Raising a lower bound a few pairs of Majorana operators at a time: one H–H σ bond and one lone pair of [CH₃O···H···H]⁻ with H1 1.36 Å from O and 0.89 Å from H7

The reacting complex [CH₃O···H···H]⁻, with H1 1.36 Å from O and 0.89 Å from H7, in a straight line. We keep 4 electrons in 3 delocalized RHF/cc-pVDZ orbitals, named by their main parts, and freeze the other 16. Filled in the mean field: 1 = s(H1) + s(H7) + p(O), 2 = s(H7) − p(O). Empty: 3 = s(H1) − s(H7).

Let a_p and b_p remove an up and a down electron from orbital p, and E_pq = a_p†a_q + b_p†b_q. Then H = Σ h_pq E_pq + ½ Σ (pq|rs) (E_pq E_rs − δ_qr E_ps) is defined by these rounded integrals, with h_pq = h_qp and (pq|rs) = (qp|rs) = (rs|pq). Any others are set to zero. That can drop small repulsion integrals, apart from their mean field, which we add to h. With that and the rounding, this H is only a model of the active space. Energies are in millihartree.
h11 = −1518, h22 = −1291, h33 = −843, h12 = 57, h13 = −96, h23 = −63
(11|11) = 492, (11|22) = 440, (11|33) = 529, (22|22) = 473, (22|33) = 435, (33|33) = 624
(12|12) = 172, (13|13) = 110, (23|23) = 81
(11|12) = 14, (11|13) = 45, (11|23) = 13, (22|12) = −71, (22|13) = −24, (22|23) = 44, (33|12) = 51, (33|13) = 82
(12|13) = 8, (12|23) = −100, (13|23) = 27

Number the spin orbitals so that c_p = a_p and c_(p+3) = b_p. Take the Majorana operators x_j = c_j† + c_j and w_j = c_j† − c_j, the second without its usual factor of i, to keep everything real. They all anticommute, and x_j† = x_j, w_j† = −w_j, x_j² = 1 and w_j² = −1. The occupation of spin orbital j is (1 − x_j w_j)/2. Then H is the average of this sum and its image under the exchange of up and down, j ↔ j + 3:
−2032.25 + 444 x1w1 − 66 x1w2 + 6.5 x1w3 + 66 w1x2 − 6.5 w1x3 + 306 x2w2 + 32 x2w3 − 32 w2x3 − 337.5 x3w3 + 134 x1w1x2w2 + 2.5 x1w1x2w3 − 2.5 x1w1w2x3 + 209.5 x1w1x3w3 + 123 x1w1x4w4 + 7 x1w2x4w4 + 22.5 x1w3x4w4 − 7 w1x2x4w4 − 22.5 w1x3x4w4 + 220 x1w1x5w5 + 6.5 x1w1x5w6 − 6.5 x1w1w5x6 + 264.5 x1w1x6w6 + 38 x1x2w2w3 + 12 x1w2x3w3 + 43 x1w2x4w5 + 4 x1w3x4w5 − 86 x1w2w4x5 − 4 w1x3x4w5 − 35.5 x1w2x5w5 − 50 x1w2x5w6 + 50 x1w2w5x6 + 25.5 x1w2x6w6 + 27.5 x1w3x4w6 − 4 x1w3w4x5 − 55 x1w3w4x6 − 12 x1w3x5w5 + 13.5 x1w3x5w6 − 13.5 x1w3w5x6 + 41 x1w3x6w6 − 38 w1x2w2x3 − 12 w1x2x3w3 + 43 w1x2w4x5 + 4 w1x3w4x5 + 35.5 w1x2x5w5 + 50 w1x2x5w6 − 50 w1x2w5x6 − 25.5 w1x2x6w6 + 27.5 w1x3w4x6 + 12 w1x3x5w5 − 13.5 w1x3x5w6 + 13.5 w1x3w5x6 − 41 w1x3x6w6 + 177 x2w2x3w3 + 118.25 x2w2x5w5 + 22 x2w3x5w5 − 22 w2x3x5w5 + 217.5 x2w2x6w6 + 20.25 x2w3x5w6 − 40.5 x2w3w5x6 + 20.25 w2x3w5x6 + 156 x3w3x6w6

E₀ is the lowest energy of this finite-basis H for N↑ = 2 up and N↓ = 2 down electrons. ⟨H⟩ is linear in the moments, the expectation values of products of Majorana operators. As H is real, we can take the state to be real. Then products that are minus their own adjoint have moment zero, and so do those that change N↑ by an odd number. We also average the state over the exchange, so that images have the same moment. Minimizing ⟨H⟩ over all values of the moments that meet a chosen set of necessary conditions is a semidefinite program, and gives a lower bound (the moment or sum-of-squares hierarchy, or bootstrap).

The conditions that we impose are:
- Box bounds: every moment is within ±1.
- The square O†O has ⟨O†O⟩ ≥ 0 for every real combination O of the operators in a chosen basis, so that their moment matrix ⟨A†B⟩ is positive semidefinite. The basis can hold 1 and any product of two Majorana operators. The matrix has two blocks: mixed, for those that change N↑ by one, and same-spin, for the others. A moment enters the program when it first appears in H or in a condition, so a larger basis can bring new unknowns. So we test a candidate on the known part of its matrix, leaving out the operators whose products with it are new moments.
- Sum rules: ⟨(2N↑ − 4)P⟩ = ⟨(2N↓ − 4)P⟩ = 0 for every operator P that the basis can hold, where 2N↑ = 3 − x1w1 − x2w2 − x3w3 and 2N↓ = 3 − x4w4 − x5w5 − x6w6.

This H is small enough to diagonalize, so we do that first. To make a trial state, we take the main kets of the exact lowest state, and optimize and round their amplitudes. This trial state, which we don't normalize, gives an upper bound. Its kets give the occupations of the spin orbitals, whose creators stand in that order.
ψ = 500|110110⟩ − 32|011011⟩ − 25|101101⟩ + 11|011101⟩ + 11|101011⟩ − 3|011110⟩ − 3|110011⟩
Its energy is U ≈ −3249.214, and its correlation energy, counted from its first ket, is 12.2. By the gap we mean U minus the lower bound, and by a gain or loss a rise or fall of the lower bound. We also use E₀ to judge our progress and decide when to stop.

We start with these operators in the basis:
Block same-spin: all but x1x2, x1x3, w1w2, w1w3, x2x3, w2w3, x4x5, x4x6, w4w5, w4w6, x5x6 and w5w6
The bound is then −3438.2.

At each step we look for single operators or small groups that would rule out the current minimizer, and shortlist them, mainly by cheap estimates that use ψ. We try each candidate by solving again, and keep the one that raises the bound most per operator. Those that we show or work through are picked afterwards: the winner, and a sample that favours large gains and violations. Choices are made before rounding, and ties or very near ties are broken arbitrarily. Gains, losses and computed bounds follow from the rounded gaps, so a very small gain or loss shows as zero. Moments, matrix entries, weights and other diagnostics are each rounded from unrounded values, so they can disagree in the last digits, or show as zero when small. Numbers are computed in floating point unless they are called proved. Proved bounds are rounded outwards, and the windows between them come from the printed numbers, as do percentages. By the minimizer we mean the optimal moments, taken near their analytic centre if they aren't unique.

The dual solution is a certificate: it writes ⟨H⟩ as the bound plus nonnegative terms, such as weighted squares. A term's slack is its value in ψ, so the slacks add up to the gap and show where the bound, or ψ, falls short. In a tight certificate, an operator's square can therefore have a large weight only if the operator nearly annihilates ψ. A certificate's split into squares isn't unique, so squares that we quote in different places can come from different splits. If a square averages to −v at the minimizer, forcing it up to zero should raise the bound by about kv²/2, where k is its stiffness. A new operator often gains more than that, since it allows other squares too. One extra solve gives the stiffness of every square: 1/k = gᵀ(∇²Φ)⁻¹g, where g is the gradient of that average with respect to the independent moments, and Φ = −μ Σ log det is the interior-point solver's barrier, summed over the blocks and scalar inequalities, at the central path's point with μ = gap/200.

Step 1. The gap is 189.0. We try 23 candidates, and show 11.
Terms with most slack, taking at most one from each block: the square of x1w3 − w1x3 + x4w6 − w4x6 + … with weight 12 has 109.
(a) The minimizer has ⟨x1w3w4x6⟩ = 0.97 (0.13 in ψ; coefficient −55 in ⟨H⟩, counting every term with this moment) and ⟨x1w1⟩ = −0.99. For O = w1x3 + 0.7 x1x3 − 0.7 x4w6,
⟨O†O⟩ = 1.98 + 1.4⟨x1w1⟩ − 1.4⟨x1w3w4x6⟩ = 1.98 − 1.39 − 1.36 = −0.77, against 0.42 in ψ.
Adding x1x3 would give the enlarged matrix the lowest eigenvalue −0.68, whose eigenvector's square has stiffness 920, which suggests a gain of 213, except that a gain can't exceed the gap. It gains 104.9.
(b) For O = x1w4 + 0.7 x1x4 + 0.7 w3x6,
⟨O†O⟩ = 1.98 + 1.4⟨x1w1⟩ − 1.4⟨x1w3w4x6⟩ = 1.98 − 1.39 − 1.36 = −0.77, against 0.42 in ψ.
Adding x1x4, x1w4 and w3x6 would give eigenvalue −0.39 and stiffness 1900, so we expect 144. They gain 70.1.
Gains from other candidates: w1w3 → 104.9; w2w3 → 83.7; x4x6 → 104.9; w4w6 → 104.9; x5x6 → 83.7; w5w6 → 83.7; x1x6, w1x6 and w3w4 → 70.1; x1x6, w3x4 and w3w4 → 70.1; x1w6, w1w6 and x3x4 → 70.1.
We keep x1x3. To see why x1x3 and w1x3 go together, note that x1x3|110110⟩ = −w1x3|110110⟩. So this ket of ψ is annihilated by x1x3 + w1x3. Its square averages to 0.018 in ψ, against 1.0 for x1x3 alone. The new certificate has x1x3 in the square of x1x3 + 0.86 w1x3 − 0.18 x3w3 − 0.14 x1w3 + …, with weight 364.

Step 2. The gap is 84.1. We try 22 candidates, and show 8.
The off-diagonal moments that lower the minimizer's energy most, relative to ψ, are ⟨w1x2w4x5⟩ = −0.99 (0.01 in ψ; coefficient 43 in ⟨H⟩), ⟨x1w2x4w5⟩ = −0.99 (0.01 in ψ; coefficient 43 in ⟨H⟩) and ⟨x2w3w5x6⟩ = 0.98 (0.10 in ψ; coefficient −40.5 in ⟨H⟩).
The minimizer has ⟨w2x3w5x6⟩ = −0.98 (−0.10 in ψ; coefficient 20.25 in ⟨H⟩) and ⟨x2w2⟩ = −1.00. For O = w2x3 + 0.7 x2x3 + 0.7 w5x6,
⟨O†O⟩ = 1.98 + 1.4⟨x2w2⟩ + 1.4⟨w2x3w5x6⟩ = 1.98 − 1.40 − 1.37 = −0.79, against 0.45 in ψ.
Adding x2x3 would give eigenvalue −0.68 and stiffness 370, so we expect 86, except that a gain can't exceed the gap. It gains 78.7.
Other candidates:
add | lowest eigenvector of the enlarged matrix | eigenvalue −v | eigenvector's square in ψ | k | kv²/2 | gain
w2w3 | 0.6 w2w3 + 0.5 x2w3 − 0.5 w2x3 + 0.4 x5w6 + … | −0.68 | 0.52 | 430 | 99 | 78.5
x4x5 | 0.6 x4x5 + 0.5 x4w5 + 0.5 w4x5 + 0.3 x1w2 + … | −0.66 | 0.62 | 2.1 | 0.5 | 0.5
x5x6 | 0.6 x5x6 + 0.5 w5x6 − 0.5 x5w6 + 0.4 w2x3 + … | −0.68 | 0.52 | 370 | 86 | 76.5
w5w6 | 0.6 w5w6 + 0.5 x5w6 − 0.5 w5x6 + 0.4 x2w3 + … | −0.68 | 0.52 | 430 | 99 | 77.0
x2x5, x2w5, w3w6 | 0.7 x2x5 + 0.5 x2w5 + 0.5 w3w6 | −0.40 | 0.22 | 790 | 63 | 46.2
x2w5, w2w5, x3x6 | 0.7 w2w5 + 0.5 x2w5 + 0.5 x3x6 | −0.40 | 0.22 | 660 | 53 | 40.3
x2w6, x3x5, w3x5 | 0.7 w3x5 + 0.5 x2w6 − 0.5 x3x5 | −0.39 | 0.23 | 730 | 56 | 33.6
We keep x2x3. Note that x2x3|110110⟩ = −w2x3|110110⟩. So this ket of ψ is annihilated by x2x3 + w2x3. Its square averages to 0.012 in ψ, against 1.0 for x2x3 alone. The new certificate has x2x3 in the square of x2x3 + 0.86 w2x3 + 0.21 x1w2 − 0.21 w1x2 + …, with weight 207.

Step 3. The gap is 5.40. We try 14 candidates, and show 6.
Terms with most slack: the square of x2x3 + 0.8 w2x3 + 0.34 x1w2 − 0.34 w1x2 + … with weight 158 has 2.9.
Off the diagonal, the energy is lowered most by ⟨x2w3w5x6⟩ = 0.18 (0.10 in ψ; coefficient −40.5 in ⟨H⟩), ⟨x2w3x5w6⟩ = −0.21 (−0.10 in ψ; coefficient 20.25 in ⟨H⟩), ⟨x1w2w4x5⟩ = 0.016 (−0.007 in ψ; coefficient −86 in ⟨H⟩) and ⟨x1w3x4w6⟩ = −0.19 (−0.13 in ψ; coefficient 27.5 in ⟨H⟩).
The minimizer has ⟨x1w3x4w6⟩ = −0.191 (−0.13 in ψ; coefficient 27.5 in ⟨H⟩) and ⟨x1w1⟩ = −0.9864. For O = x1x4 + x1w4 + 0.2 w3w6,
⟨O†O⟩ = 2.04 + 2⟨x1w1⟩ + 0.4⟨x1w3x4w6⟩ = 2.0400 − 1.9728 − 0.0764 = −0.0092, against 0.0075 in ψ.
Adding x1x4, x1w4 and w3w6 would give eigenvalue −0.0047 and stiffness 24000, so we expect 0.27. They gain 0.10.
Other candidates:
add | eigenvector | −v | in ψ | k | kv²/2 | gain
w1w3 | 0.7 x1w3 + 0.5 w1w3 + 0.4 x4w6 + 0.3 w4x6 + … | −0.013 | 0.0046 | 2100 | 0.18 | 0.66
w2w3 | 0.6 x2w3 + 0.5 w2w3 + 0.4 x5w6 + 0.3 w5x6 + … | −0.010 | 0.0083 | 1400 | 0.07 | 0.39
w4w5 | 0.4 w4w5 − 0.4 x2w3 − 0.4 w2x3 + 0.3 x4w5 + … | −0.0050 | 0.0089 | 48 | <0.01 | 0.01
w4w6 | 0.6 x4w6 + 0.5 w4w6 + 0.4 x1w3 + 0.3 w1x3 + … | −0.013 | 0.0039 | 2400 | 0.20 | 0.66
w5w6 | 0.6 x5w6 + 0.5 w5w6 + 0.4 x2w3 + 0.3 w2x3 + … | −0.010 | 0.0071 | 1500 | 0.08 | 0.39
We keep w1w3. Note that w1w3|110110⟩ = −x1w3|110110⟩. So this ket of ψ is annihilated by w1w3 + x1w3. Its square averages to 0.018 in ψ, against 1.0 for w1w3 alone. The new certificate has w1w3 in the square of x1w3 + w1w3 + 0.48 x1x3 + 0.47 w1x3 + …, with weight 303.

Step 4. The gap is 4.74. We try 8 candidates, and show 7.
The minimizer has ⟨x2w3x5w6⟩ = −0.192 (−0.10 in ψ; coefficient 20.25 in ⟨H⟩), ⟨x2w2⟩ = −0.985, ⟨x2w2x3w3⟩ = −0.986 and ⟨x2w3w5x6⟩ = 0.169. For O = x2w3 + w2w3 + 0.6 x5w6 + 0.4 w5x6,
⟨O†O⟩ = 2.52 + 2⟨x2w2⟩ + 1.2⟨x2w3x5w6⟩ + 0.8⟨x2w3w5x6⟩ + 0.48⟨x2w2x3w3⟩ = 2.5200 − 1.9700 − 0.2304 + 0.1352 − 0.4733 = −0.0185, against 0.017 in ψ.
Adding w2w3 would give eigenvalue −0.0087 and stiffness 2600, so we expect 0.10. It gains 0.37.
Other candidates:
add | eigenvector | −v | in ψ | k | kv²/2 | gain
x1x2, w1w2 | 0.4 x5w6 + 0.4 w5x6 − 0.4 x1x2 − 0.4 x1w2 + … | −0.0094 | 0.0040 | 28 | <0.01 | 0.03
w1w2 | 0.4 x5w6 − 0.4 w1w2 + 0.4 w5x6 + 0.3 x2w3 + … | −0.0048 | 0.0087 | 39 | <0.01 | 0.01
x4x5 | 0.4 x4x5 − 0.4 x2w3 − 0.4 w2x3 − 0.3 x5w6 + … | −0.0045 | 0.0083 | 66 | <0.01 | 0.00
x4x5, w4w5 | 0.4 x2w3 + 0.4 w2x3 − 0.4 x4x5 − 0.4 x4w5 + … | −0.0089 | 0.0033 | 29 | <0.01 | 0.02
w4w5 | 0.4 w4w5 − 0.4 x2w3 − 0.4 w2x3 − 0.3 x5w6 + … | −0.0045 | 0.0083 | 41 | <0.01 | 0.00
w5w6 | 0.7 x5w6 + 0.5 w5w6 + 0.4 x2w3 + 0.3 w2x3 + … | −0.0086 | 0.0044 | 2700 | 0.10 | 0.37
We keep w2w3. Note that w2w3|110110⟩ = −x2w3|110110⟩. So this ket of ψ is annihilated by w2w3 + x2w3. Its square averages to 0.012 in ψ, against 1.0 for w2w3 alone. The new certificate has w2w3 in the square of x2w3 + w2w3 + 0.58 x2x3 + 0.58 w2x3 + …, with weight 275.

Step 5. The gap is 4.37. We try 4 candidates.
Gains from some candidates: x1x2 → 0.00; w1w2 → 0.00; x4x5 → 0.00; w4w5 → 0.00.
A larger group can help where its members can't. So when progress is slow, we may also add many of a block's operators at once, and repeatedly drop those that the certificate needs least. Of the groups along the way that are small enough for one step (never over 14) and keep over 15% of the gain that the pruning starts with, we take the one that gains most per operator. Blocks that lack fewer than four operators are left out. A dash means that the operators added gain too little to be worth pruning, or that pruning left no such group.
block | missing operators | gain from all | group left by pruning | its gain | per operator
same-spin | 8 | 0.04 | – | – | –
mixed | 36 | 4.35 | x2x5, w2x5, w2w5, x3x6, w3w6 | 0.84 | 0.17
We keep x2x5, w2x5, w2w5, x3x6 and w3w6.

Step 6. The gap is 3.53. We try 37 candidates, and show 8.
The minimizer has ⟨x3w3x6w6⟩ = 0.906 (1.00 in ψ), ⟨x3w3⟩ = 0.975 and ⟨x1w3w4x6⟩ = 0.162. For O = x3w6 − 0.5 x3x6 − 0.5 w3w6 + 0.2 w1x4,
⟨O†O⟩ = 1.54 − 2⟨x3w3⟩ − 0.4⟨x1w3w4x6⟩ + 0.5⟨x3w3x6w6⟩ = 1.540 − 1.950 − 0.065 + 0.453 = −0.022, against 0.019 in ψ.
Adding w1x4 and x3w6 would bring in the new moment ⟨w1w2x4x5⟩, and give eigenvalue −0.026 and stiffness 9300, so we expect 3.1. They gain 1.16, and separately they gain 0.00 and 0.57.
Gains from other candidates: w4w5 → 0.01; x5x6 → 0.37; w5w6 → 0.37; x1x4, x3w6 and w3x6 → 1.18; x3w6 → 0.57; x3w6 and w3x6 → 0.89; w3x6 → 0.33.
We keep w1x4 and x3w6.

Step 7. The gap is 2.368. We try 58 candidates, and show 6.
Terms with most slack: the square of x2w3 − w2x3 − x2x3 + w2w3 + … with weight 26 has 1.7.
Off the diagonal, the energy is lowered most by ⟨x2w3w5x6⟩ = 0.133 (0.099 in ψ; coefficient −40.5 in ⟨H⟩), ⟨x1w2w4x5⟩ = 0.007 (−0.007 in ψ; coefficient −86 in ⟨H⟩) and ⟨x1w3w4x6⟩ = 0.147 (0.127 in ψ; coefficient −55 in ⟨H⟩).
Gains from some candidates: x5x6 → 0.031; x1w4 → 0.000; x1x6 and w1x6 → 0.012; w1x5 and w2x4 → 0.111; x2w4 and w2w4 → 0.051; w2x4 → 0.056.
We again try pruning whole blocks.
block | missing operators | gain from all | group left by pruning | its gain | per operator
same-spin | 8 | 0.073 | – | – | –
mixed | 29 | 2.345 | x1x4, x1x5, w1x5, x2x4, x2w4, x2w5, w2x4 | 1.886 | 0.269
We keep x1x4, x1x5, w1x5, x2x4, x2w4, x2w5 and w2x4.

With 18 operators added, the bound is −3249.696 and the gap is 0.482. We stop here to keep the program small.

Gains from completing one block: same-spin → 0.399; mixed → 0.459.
Putting every allowed operator into the basis would leave a gap of 0.023.

The sum-of-squares certificate for the conditions that we chose, rounded to rational numbers and verified in exact arithmetic, proves E₀ ≥ −3249.696. These are some of its main squares:
weight | operator | slack
220 | x1w3 + 0.99 w1w3 + 0.27 x6w6 − 0.22 x3w3 + … | 0.068
166 | x2w3 + 0.99 w2w3 − 0.31 x4w5 + 0.31 w4x5 + … | 0.224
83 | x2x5 + 0.82 x2w5 − 0.81 x2x4 + 0.61 x1x4 + … | 0.062
46 | x3w6 − 0.51 w3w6 − 0.45 x3x6 + 0.33 w2x5 + … | 0.017
43 | x1x4 + 0.98 w1x4 + 0.8 x1x5 + 0.79 w1x5 + … | 0.096
10 | x6w6 − x3w3 − 0.48 x1w1 + 0.47 x4w4 + … | 0.014
Note that x1w3|110110⟩ = −w1w3|110110⟩. So this ket of ψ is annihilated by x1w3 + w1w3. Its square averages to 0.018 in ψ, against 1.0 for x1w3 alone.

With the trial state, we have proved −3249.696 ≤ E₀ ≤ −3249.214, a window of 0.482, or 4.0% of ψ's correlation energy. Our earlier diagonalization gave E₀ ≈ −3249.238, so the lower bound is off by 0.458 and the upper by 0.024.